Inner projections for two particles on a sphere around a magnetic monopole, with softened dipolar repulsion

Two charged particles on a sphere that is pierced evenly by five flux quanta have H = ½(π₁² + π₂²) + V, with V = 10/(1 + r³) along the chord r, for unit radius. The π are kinetic momenta, every Landau level is kept, and there is no Zeeman term. E is the lowest level with total angular momentum 0, whose states are spatially antisymmetric.

Bounds are rounded outwards (lower ones down, upper ones up). Gaps come from the printed numbers.

Write the state as f(r) times the free state in the lowest Landau level. On f, H = 5/2 + K + V, and means ⟨…⟩ have the weight r¹¹ on [0, 2]. Here Krᵏ = ¼k(k + 12) rᵏ − k(k + 10) rᵏ⁻², so Kr² = −24 + 7r² and Kr³ = −39r + (45/4)r³. Its levels are 0, 7, 16, … ⟨Krᵏ⟩ = 0 and ⟨r⟩ = 24/13 give ⟨r²⟩ = 24/7, ⟨r³⟩ = 32/5, ⟨r⁴⟩ = 12, ⟨r⁵⟩ = 384/17, ⟨r⁶⟩ = 128/3, ⟨r⁷⟩ = 1536/19, ⟨r⁸⟩ = 768/5 and ⟨r⁹⟩ = 2048/7.

Schwarz's inequality gives V ≥ |g⟩⟨g|/⟨g²/V⟩ for any g. Choosing g = (K − ε)f makes this weaker repulsion solvable: it lifts as many of K's levels above ε as the quadratic form G = ⟨fg⟩ + ⟨g²/V⟩ has negative directions. Try f = 1, with Kf = 0 and 1/V = (1 + r³)/10:
⟨(1 + r³)f²⟩ = ⟨1 + r³⟩ = 1 + 32/5 = 37/5.
So G = (37/50)ε² − ε, negative from 0 to 1.351. Hence E − 5/2 ≥ 1.351.

At ε = 1.394, one level must be lifted:
f = 1 + 0.39r² − 0.088r³
g = −10.754 + 3.432r + 2.18634r² − 0.867328r³
⟨fg⟩ ≈ −4.35176
⟨g²/V⟩ ≈ 4.34865.
G ≈ −0.00311 < 0, so E − 5/2 ≥ 1.394. Bazley's projection on 1, 2, 4 and 8 of K's eigenfunctions gives 1.351, 1.3933, 1.3950241 and 1.395026913.

Building f from the first n of 1, r², r³, …, with Rayleigh–Ritz in the same, encloses E − 5/2. Gaps are relative to V's shift of this level, about 1.40.
n | lower | upper | gap | time
2 | 1.3933 | 1.3954 | 0.15% | 9 ms
3 | 1.394997 | 1.395030 | 0.0024% | 9 ms
4 | 1.39502675 | 1.39502694 | 1.4×10⁻⁵% | 10 ms
6 | 1.395026902 | 1.395026917 | 1.1×10⁻⁶% | 20 ms
So, with Bazley's lower bound, 3.895026913 ≤ E ≤ 3.895026917.